Using the spin of an open shell in a 2-RDM bound: 6 electrons in 6 orbitals of triplet oxyallyl with its C4–H7 and C4–H8 bonds stretched to 1.40 Å

Triplet oxyallyl (C₃H₄O, SMILES O=C([CH2])[CH2], with its heavy atoms numbered from the left), with its C4–H7 and C4–H8 bonds stretched from 1.07 to 1.40 Å. Bond lengths in Å: C2–C4 1.43. We keep 6 electrons in 6 localized ROHF/6-31G orbitals of the triplet, and freeze the other 24. Filled in the mean field: 1 = σ(C2–C4), 2 = σ(C4–H7). Half filled: 3 = p(O) − p(C3), 4 = p(O) − p(C4). Empty: 5 = σ*(C4–H7), 6 = σ*(C2–C4).

H = Σ h_pq E_pq + ½ Σ (pq|rs)(E_pq E_rs − δ_qr E_ps), where E_pq = a_p†a_q + b_p†b_q, and a and b annihilate up and down electrons. Our bounds are for this finite model, defined by these rounded integrals, with h_pq = h_qp, (pq|rs) = (qp|rs) = (rs|pq) and all others zero. Repulsion integrals under 4 were replaced by their mean field. All energies are in millihartree.
h11 = −3058, h22 = −2494, h33 = −1486, h44 = −2271, h55 = −1951, h66 = −1920, h12 = −136, h15 = −5, h16 = 162, h25 = −332, h26 = 59, h34 = 26, h56 = 24
(11|11) = 730, (11|22) = 376, (11|33) = 269, (11|44) = 464, (11|55) = 386, (11|66) = 659, (22|22) = 594, (22|33) = 171, (22|44) = 406, (22|55) = 573, (22|66) = 381, (33|33) = 473, (33|44) = 223, (33|55) = 172, (33|66) = 274, (44|44) = 478, (44|55) = 400, (44|66) = 452, (55|55) = 599, (55|66) = 389, (66|66) = 646
(12|12) = 14, (14|14) = 43, (15|15) = 20, (16|16) = 149, (24|24) = 34, (25|25) = 161, (26|26) = 19, (34|34) = 16, (45|45) = 20, (46|46) = 24, (56|56) = 20
(11|12) = 5, (11|15) = −22, (11|16) = 4, (11|25) = 106, (11|26) = −36, (11|34) = −8, (11|56) = −4, (22|12) = 21, (22|15) = 30, (22|16) = −75, (22|25) = 16, (22|26) = 7, (22|34) = −17, (33|12) = −5, (33|15) = −12, (33|16) = 37, (33|25) = 24, (33|26) = −11, (33|34) = −10, (44|12) = 17, (44|16) = −76, (44|25) = 105, (44|26) = −6, (44|34) = −10, (44|56) = 9, (55|12) = 14, (55|15) = 25, (55|16) = −81, (55|25) = −11, (55|26) = 7, (55|34) = −17, (66|15) = −19, (66|16) = 14, (66|25) = 109, (66|26) = −27, (66|34) = −6
(12|15) = 13, (12|16) = −16, (12|25) = 15, (12|26) = −10, (12|56) = −10, (14|24) = 21, (14|36) = 4, (14|45) = 12, (14|46) = −26, (15|16) = −8, (15|25) = −6, (15|26) = −8, (15|56) = −15, (16|25) = −38, (16|26) = −11, (16|34) = 15, (16|56) = −14, (23|24) = −4, (24|45) = 23, (24|46) = −12, (25|26) = −4, (25|34) = −9, (25|56) = 10, (26|56) = 16, (45|46) = −8

How cheaply can we narrow the window on the energy E of the lowest triplet, and how much comes from its spin alone? The variational 2-RDM (two-electron reduced density matrix) lower bound, or bootstrap, is a semidefinite program. Its unknowns are the one- and two-body moments (expectation values), and it minimizes ⟨H⟩ under conditions that the true state meets. The moments that it finds, the minimizer, need not be those of any state. They can be taken real, and averaged over spin rotations and the changes of orbitals' signs that leave H unchanged. For an open shell, averaging over rotations makes the program smaller but the bound weaker. We start with the sum rules ⟨N⟩ = 6, ⟨E_pq N⟩ = 6⟨E_pq⟩ and ⟨S²⟩ = 2, and with ⟨O†O⟩ ≥ 0 for every O that removes two electrons (the P condition), adds two (Q) or moves one (G). Our plan from the start is to take the state with Sz = S in place of the average over rotations. In the first step we compare that with some cheap conditions, and then we set a target for the gap. At each later step we try further conditions, going on to larger ones, up to a limit, if none gains much. We shortlist them by their results, and from that list keep the cheapest that meets the target, or else the cheapest that gains at least three quarters as much as the best.

For orbital 1, say, α1 = a1†a1, β1 = b1†b1, α1′ = 1 − α1, n1 = E11, m1 = 2 − n1, q1 = n1 − 1, S1 is its spin, and z1, s1 and d1 project on zero, single and double occupation. A configuration lists the number of electrons in each orbital. The upper bound comes from a trial state, here the lowest triplet eigenvector, at −9350.257. Its main configurations, with their weights rounded down, are 221100 96.8%, 201120 1.9%, 211110 0.46%, 021102 0.44%, 121101 0.10%, 111111 0.08%. Numbers are computed in floating point unless they are called proved. Proved bounds are rounded outwards. Unproved energies and gains can be off by 1 in their last digit, as we round them so that they add up. Working uses the printed numbers, an expectation value given without working uses the unrounded moments, and a 0 may be a small number rounded.

Step 1. P, Q and G give −9355.617, which leaves a gap of 5.360. We show a few of the moments, rounded, in units of 10⁻⁴. We mostly pick ones that differ a lot from the trial state's, or that a test below depends on.
moment | meaning | trial state | minimizer
z2 | σ(C4–H7) empty | 200 | 243
S2·S3 | spin correlation of σ(C4–H7) and orbital 3 | 9 | −52
S2·S4 | spin correlation of σ(C4–H7) and orbital 4 | −18 | 41
S3·S5 | spin correlation of orbital 3 and σ*(C4–H7) | 5 | 39
S4·S5 | spin correlation of orbital 4 and σ*(C4–H7) | −29 | 30
E52² | a pair from σ(C4–H7) to σ*(C4–H7) | −2785 | −2944
E61² | a pair from σ(C2–C4) to σ*(C2–C4) | −1348 | −1475
Against the trial state, the minimizer changes the terms of H that move no electrons by +4.58. Among the others, it saves most on moving a pair from σ(C4–H7) to σ*(C4–H7) (−2.56), then a pair from σ(C2–C4) to σ*(C2–C4) (−1.89), then an electron from σ(C2–C4) to σ*(C2–C4) (−1.79).

In this step we search separately for inequalities that involve the total spin, and reserve up to two numbered tests for them, even if other kinds of test promise more. To find the other numbered tests, we scan thousands of simple inequalities at the minimizer, and pick a few that it breaks, favouring short ones with a large estimated gain. For contrast, we sometimes add one that it meets.

(1) While σ*(C4–H7) holds one electron, the other orbitals have spin ½ or 3/2, to make 1 in all. Then S5·S = ½(S² + S5² − (S − S5)²) is 1 or −½. So S5·S ≤ s5.
⟨S5·S⟩ = ⟨¾ s5 + S1·S5 + S2·S5 + S3·S5 + S4·S5 + S5·S6⟩ = ¾(22) + 5 + 3 + 39 + 30 + (−5) = 88.5
⟨s5 − S5·S⟩ = 22 − 88.5 = −66.5, which is impossible. The trial state gives 34. Mixing in 66.5/100.5 ≈ 66% of the trial state would repair it, so alone it can close at most that much of the gap.

(2) X = α2′ + α4 + α6 − β2′ − β6 takes integer values, so X(X − 1) ≥ 0.
⟨½X(X − 1)⟩ = ⟨β2′ + β6 − α2′β2′ + α2′α4 − β2′α4 + α2′α6 − β2′α6 − α2′β6 + β2′β6 + α4α6 − α4β6 − α6β6⟩ = 248 + 71 − 243 + 117 − 144 + 26 − 26 − 26 + 26 + 28 − 43 − 68 = −34, which is impossible. The trial state gives 47. So alone it can close at most 34/81 ≈ 42% of the gap.

(3) W = S1·S2 − 3 S2·S4 vanishes unless σ(C4–H7) has an unpaired electron. If only orbital 1 has one too, W ≥ −¾, and if only 4 has, W ≥ −¾. If both have, W is −½ in the quartet and ½ ± ½√13 in the doublets. So, rounding down, W ≥ −(11/8) s2.
⟨(11/8) s2 + S1·S2 − 3 S2·S4⟩ = (11/8)(9) + 0 − 3(41) ≈ −111, which is impossible. The trial state gives 133. So alone it can close at most 111/244 ≈ 45% of the gap.

Erdahl's T1 condition is ⟨O†O + OO†⟩ ≥ 0 for any sum O of products of three annihilators. The three-body terms cancel. T2 is like T1, but for products of a creator followed by two annihilators. Braces limit O to some orbitals. Three sets in braces give the orbitals for each of O's three factors. Doublet or quartet limits O to that spin. We can ask that a few orbitals have a positive reduced density matrix, with only the electron numbers and spins that the other orbitals can complete. Its higher moments are new unknowns, shared with any other condition on those orbitals.
A condition's cost is its number of Lagrange multipliers: one for an equation or inequality, and r(r + 1)/2 for each spin block with r rows, which makes 2034 for P, Q and G. Its least eigenvalue is that of its matrix at the current minimizer, in the moments' units, with a row for each distinct product of operators. Its gain is the rise in the bound when we add it and solve again. A density matrix has a row for each allowed state. Higher moments are chosen to make the least eigenvalue as large as possible, even where kept conditions share them.
Instead of averaging over rotations, we can take the member |ψ⟩ of the multiplet with Sz = S. Its up and down moments are then separate unknowns, the sum rules say that N↑ − 4, N↓ − 2 and S₊ = Σ a_p†b_p annihilate it, and each block has one change in Sz instead of one spin.
To search for good orbitals for a type of condition, we estimate the gains of many choices, solve with up to three of the most promising, and list the best. Other candidates may just take the orbitals of a numbered test. In all we solve with 13 conditions, and list 9.
condition | cost | least eigenvalue | gain
(3) alone | 1 | – | 0.068
(1) alone | 1 | – | 0.006
(2) alone | 1 | – | 0.109
(1) for every choice of orbitals | 6 | – | 0.040
quartet T2 on {1,2,5,6} | 300 | −25 | 1.443
density matrices of {1,2,6}, {1,4,6} and {2,4,5} | 309 | −11 | 2.518
T1 on {2,5}{4,5,6}{1,2,5,6} | 423 | −131 | 2.937
density matrix of {1,2,5,6} | 813 | −1.0 | 3.432
P, Q and G for Sz = S | 5772 | – | 4.286
Taking Sz = S gains most in this table, but we put a low cap on the others' cost. Adding all of T1 instead would gain 4.700 at a cost of 2695. As planned, we take Sz = S from now on, and the gap falls to 1.074. We set a target of 0.2.

Step 2. The unit is now 10⁻⁵.
moment | meaning | trial state | minimizer
d6 | σ*(C2–C4) doubly occupied | 477 | 528
m1n6 | holes in σ(C2–C4) times electrons in σ*(C2–C4) | 2068 | 2231
n5n6 | electrons in σ*(C4–H7) times electrons in σ*(C2–C4) | 149 | 478
α2 − β2 | spin density of σ(C4–H7) | 393 | 458
α4 − β4 | spin density of orbital 4 | 99217 | 99147

(4) This tests the amplitude for moving an electron from σ(C2–C4) to σ*(C2–C4) with the T2 operators u = b6†a1a6 and v = b4†a4a6, writing (u,v) for ⟨u†v + vu†⟩.
(u,u) = ⟨α1α6β6′ + α1′α6′β6⟩ = ⟨α6 − α1′α6 + α1′β6 − α6β6⟩ = 634 − 571 + 503 − 528 = 38
(v,v) = ⟨α4β4′α6 + α4′β4α6′⟩ = ⟨β4 − α4β4 + α4α6 − β4α6⟩ = 427 − 5 + 457 − 179 = 700
(u,v) = ⟨−a4†b6†b4a1⟩ = −242
For O = 3u + v, (O,O) = 9(38) + 700 + 6(−242) = −410, which is impossible. The trial state gives 440. So alone it can close at most 410/850 ≈ 48% of the gap.

(5) This tests the amplitude for moving a pair from σ(C2–C4) to σ(C4–H7) with the T1 operators u = a1b1a6 and v = a2b2a6.
(u,u) = ⟨α1β1α6 + α1′β1′α6′⟩ = ⟨α6 + α1′β1′ − α1′α6 − β1′α6⟩ = 634 + 518 − 571 − 583 = −2, which is already impossible
(v,v) = ⟨α2β2α6 + α2′β2′α6′⟩ = ⟨α6 + α2′β2′ − α2′α6 − β2′α6⟩ = 634 + 2042 − 66 − 218 = 2392
(u,v) = ⟨a2†b2†b1a1⟩ = 312
For O = 9u − v, (O,O) = 81(−2) + 2392 − 18(312) = −3386, which is impossible. The trial state gives 1713. So alone it can close at most 3386/5099 ≈ 66% of the gap.

(6) The spin of σ*(C2–C4) can't pair fully with σ(C2–C4) and orbital 4 at once. They have spin j ≤ 1, and its product with a spin ½ is at least −(j + 1)/2. So S6·(S1 + S4) ≥ −s6.
⟨s6 + S1·S6 + S4·S6⟩ = 165 + (−28) + (−86) = 51, so it holds. The trial state gives 133.

Spin-resolved P, Q and G count only the part of O|ψ⟩ whose spin equals its Sz = M ≥ 0. With O′ = [S₊, O] and O″ = [S₊, O′], its squared norm is ⟨O†O⟩ − ⟨O′†O′⟩/(2M + 2) + ⟨O″†O″⟩/(2(2M + 2)(2M + 3)).
We solve with 15 conditions, and list 11.
condition | cost | least eigenvalue | gain
(4) alone | 1 | – | 0.036
(5) alone | 1 | – | 0.054
T1 on {1,2,6} | 92 | −67 | 0.148
T2 on {3,4} | 116 | −1.2 | 0.000
(5) for every choice of orbitals | 120 | – | 0.065
T2 on {1,2,5,6}†{4}{6} | 176 | −64 | 0.040
T1 on {1}{5,6}{1,2,5,6} | 194 | −99 | 0.271
density matrices of {1,2,6}, {1,5,6} and {2,5,6} | 615 | – | 0.710
spin-resolved Q | 906 | −15 | 0.012
spin-resolved P | 906 | −11 | 0.011
spin-resolved G | 3960 | −140 | 0.155
We keep the density matrices of {1,2,6}, {1,5,6} and {2,5,6}, and the gap falls to 0.364.

Step 3. The unit is now 10⁻⁴.
moment | meaning | trial state | minimizer
m1n5 | holes in σ(C2–C4) times electrons in σ*(C4–H7) | 25 | 37
n5n6 | electrons in σ*(C4–H7) times electrons in σ*(C2–C4) | 15 | 29
α2 − β2 | spin density of σ(C4–H7) | 39 | 42
α4 − β4 | spin density of orbital 4 | 9922 | 9920
E65q4 | an electron from σ*(C4–H7) to σ*(C2–C4), times excess electrons in orbital 4 | 0 | −3

(7) This tests the amplitude for moving two electrons from σ(C2–C4) and σ*(C4–H7) to σ(C4–H7) and σ*(C2–C4) with the T1 operators u = b1b5a6, v = b1a5b6, w = b1b2a6 and x = b2a6b6.
(u,u) = ⟨β1β5α6 + β1′β5′α6′⟩ = ⟨β1′ − β1′β5 − β1′α6 + β5α6⟩ = 8
(v,v) = ⟨β1α5β6 + β1′α5′β6′⟩ = ⟨β1′ − β1′α5 − β1′β6 + α5β6⟩ = 5
(w,w) = ⟨β1β2α6 + β1′β2′α6′⟩ = ⟨α6 + β1′β2′ − β1′α6 − β2′α6⟩ = 5
(x,x) = ⟨β2α6β6 + β2′α6′β6′⟩ = ⟨β2′ − β2′α6 − β2′β6 + α6β6⟩ = 284
(u,v) = ⟨−a5†b6†b5a6⟩ = −3
(u,w) = ⟨−b5†b2β1′ + b5†b2α6⟩ = −4
(u,x) = ⟨−b2†b6†b5b1⟩ = −47
(v,w) = ⟨−a5†b6†b2a6⟩ = 3
(v,x) = ⟨a6†b2†b1a5⟩ = 32
(w,x) = ⟨−b6†b1β2′ + b6†b1α6⟩ = 7
For O = 4u − 3v + 2w + x, (O,O) = 16(8) + 9(5) + 4(5) + 284 − 24(−3) + 16(−4) + 8(−47) − 12(3) − 6(32) + 4(7) = −91, which is impossible. The trial state gives 76. So alone it can close at most 91/167 ≈ 54% of the gap.

(8) This tests the amplitude for moving an electron from σ*(C4–H7) to σ*(C2–C4) with the T2 operators u = b5†a4b4 and v = b6†a4b4.
(u,u) = ⟨α4β4β5′ + α4′β4′β5⟩ = ⟨β5 + α4β4 − α4β5 − β4β5⟩ = 222 + 1 − 219 − 3 = 1
(v,v) = ⟨α4β4β6′ + α4′β4′β6⟩ = ⟨β6 + α4β4 − α4β6 − β4β6⟩ = 57 + 1 − 54 − 4 = 0
(u,v) = ⟨b6†b5 − b6†b5α4 − b6†b5β4⟩ = −8 − (−10) − (−1) = 3
For O = u − v, (O,O) = 1 + 0 − 2(3) = −5, which is impossible. The trial state gives 0.4.

We solve with 14 conditions, and list 11.
condition | cost | least eigenvalue | gain
(7) alone | 1 | – | 0.022
T2 on {5,6}†{4}{4} | 6 | −2.4 | 0.015
(7) with any coefficients | 10 | −3.5 | 0.026
T2 on {1,2,5,6}†{4}{4} | 20 | −2.5 | 0.022
T2 on {3,4} | 116 | −0.12 | 0.001
density matrix of {4,5,6} | 205 | – | 0.020
density matrices of {1,2,4}, {1,2,5} and {4,5,6} | 615 | – | 0.083
T1 on {1,2,5,6} | 620 | −9.1 | 0.297
spin-resolved Q | 906 | −0.96 | 0.013
spin-resolved P | 906 | −0.57 | 0.002
spin-resolved G | 3960 | −9.7 | 0.069
We keep T1 on {1,2,5,6}, and the gap falls to 0.067.

T2′ extends T2 by letting each of its two squares add its own single annihilators, on any of the same orbitals, to O.
That meets the target. All three spin-resolved conditions, in place of our additions, would leave 0.914. Leaving out each addition in turn would lose 0.046 and 0.297. So the density matrices of {1,2,6}, {1,5,6} and {2,5,6}, the costliest that the target can spare, could now be dropped, which would save 615 and leave a gap of 0.113. For comparison, P, Q and G for Sz = S would leave 0.042 with all of T1 at a cost of 8610, or 0.001 with all of T2′ at a cost of 109632.

For the conditions that we kept, the Lagrange multipliers write H as a constant plus terms with nonnegative expectation values (a sum-of-squares certificate, too long to print). Rounding them and the trial state, checking in exact arithmetic and rounding the result outwards proves −9350.325 ≤ E ≤ −9350.257.
Evaluating the certificate in the trial state shows where the remaining gap is, rounded so as to add up: 0.004 in P, 0.007 in Q, 0.048 in G, 0.004 in the density matrices of {1,2,6}, {1,5,6} and {2,5,6} and 0.004 in T1 on {1,2,5,6}.